From density inequalities to an energy bound: Es⁷³⁺

Es⁷³⁺ (iron-like einsteinium) has 26 electrons and a fixed nucleus, with H = Σᵢ(−½∇ᵢ² − 99/rᵢ) + W (continuum, nonrelativistic, atomic units), where W sums 1/rᵢⱼ over 325 pairs. A state with density ρ has kinetic energy T ≥ K∫ρ^(5/3) with K = 2.235 (Lieb–Thirring, with Frank, Hundertmark, Jex and Nam's constant), and ⟨W⟩ ≥ D(ρ) − C∫ρ^(4/3) with C = 1.68 (Lieb–Oxford), where D is the Hartree energy. Use them to bound Es⁷³⁺'s lowest energy E.

Bounds are rounded outwards (lower ones down, upper ones up). Gaps and percentages come from the printed numbers.

The Hartree–Fock determinant [Ar] 3d⁸ ³F gives E ≤ −25183. It has T = 25183 against K∫ρ^(5/3) = 18526, and a repulsion 288 below its Hartree energy against the allowance C∫ρ^(4/3) = 618 (ρ spherically averaged). So Lieb–Thirring gives away 6657, or 26% of T, and Lieb–Oxford 330.

Without W, Lieb–Thirring gives E ≥ −1.471 × 99² × 26^(1/3) ≥ −42712, where the exact shells give −99²(2/2 + 8/8 + 16/18) ≥ −28314. To keep W, use D(ρ) ≥ ∫Vρ − D(σ), which drops D(ρ − σ) ≥ 0. Here σ is a sum of Gaussians of charges q and radii a, with the potential V = Σq erf(r/a)/r. Then E ≥ 26μ − D(σ) + ∫min[Kρ^(5/3) − Cρ^(4/3) − (99/r − V + μ)ρ], minimized over ρ at each point. With (q, a) = (0.27, 0.0022), (1.7, 0.011), (6.1, 0.033), (17.9, 0.086) and μ = −350, E ≥ −39041. That is still 10727 below the bare shells.

Instead, apply Lieb–Thirring only to a share ε of T, just to tame the concave term, and keep the rest exact. As f(ρ) = εKρ^(5/3) − Cρ^(4/3) ≥ −C²ρ/(4εK), that costs about εT + 26C²/(4εK) = 25183ε + 8.21/ε, which suggests ε ≈ 0.018. The full bound is best at ε = 0.018, which leaves 26 electrons in h = −0.491∇² − 99/r + V − C²/(0.072K), a shift of about 17.5. Then (q, a) = (1.3, 0.0089), (6, 0.037), (18.6, 0.11) gives D(σ) ≤ 3282.2 (the unrounded sum of self-energies near 75.8, 388, 1255 and cross terms near 231, 247, 1085) and, per electron, the lower bounds 1s² −4551.4, 2s² −963.4, 2p⁶ −940.6, 3s² −384.1, 3p⁶ −373.8, 3d⁸ −355.5, so E ≥ −22528.2 − 3282.2 ≥ −25811.

A better line under f is a tangent to its convex envelope g, taken at the local value of σ: f(ρ) ≥ g(σ) + g′(σ)(ρ − σ). For ε = 0.023, g = f above ρ = (C/(2εK))³ = 4363, where the determinant has about 7.4 electrons. Now h = −0.4885∇² − 99/r + V + g′(σ), with (q, a) = (0.2, 0.0048), (1.3, 0.011), (5.9, 0.038), (18.6, 0.11). The tables give its terms at a few radii (adding V's parts as rounded), and then its filled levels beside the unscreened ones.

r | σ | V | g′(σ)
0.01 | 101000 | 20 + 104 + 171 + 190 = 485 | 81.5
0.02 | 23500 | 10 + 64 + 160 + 189 = 423 | 6.13
0.05 | 5460 | 4 + 26 + 111 + 178 = 319 | −12.9
0.1 | 1120 | 2 + 13 + 59 + 149 = 223 | −13.7
0.2 | 92 | 1 + 7 + 29 + 92 = 129 | −13.7

subshell | electrons | −99²/(1.954n²) | determinant's orbital energy | level ≥
1s | 2 | −5016 | −4519 | −4486.1
2s | 2 | −1254 | −956 | −955.9
2p | 6 | −1254 | −933 | −936.2
3s | 2 | −557 | −373 | −379.7
3p | 6 | −557 | −362 | −370.2
3d | 8 | −557 | −344 | −352.8

With D(σ) ≤ 3311.8 (the unrounded sum of self-energies near 3.32, 61.3, 365, 1255 and cross terms near 24.4, 34.8, 38.1, 219, 247, 1064) and ∫[σg′(σ) − g(σ)] ≤ 118.8, E ≥ −22304.2 − 3311.8 − 118.8 ≥ −25735. Other shares, with σ refitted, give:

ε | constant shift: E ≥ | tangent: E ≥ | gain
0.006 | −26416 | −26416 | none
0.01 | −25970 | −25961 | 9
0.05 | −26372 | −25866 | 506
0.09 | −27451 | −26146 | 1305

Evaluating each step in the determinant splits the gap (uncertified):

step | constant, ε = 0.018 | tangent, ε = 0.023
Lieb–Oxford | 330.0 | 330.0
Lieb–Thirring on εT | 119.8 | 153.1
replacing f by a line | 171.4 | 62.4
D(ρ − σ) | 0.5 | 0.6
the rest (orbital relaxation, mesh and rounding) | 6.3 | 5.9

The pointwise, constant and tangent bounds miss the determinant by 55%, 2.5% and 2.2% of its energy. In the last, Lieb–Oxford causes 60% of the gap. The bound −25735 closes 82% of the bare shells' gap. Onsager's smearing, which needs no share of T, gives the best bound, E ≥ −25447. The pointwise, constant and tangent bounds took 0.4, 0.7 and 3 seconds, but the constant one started from the σ of Onsager's bound, which took 2.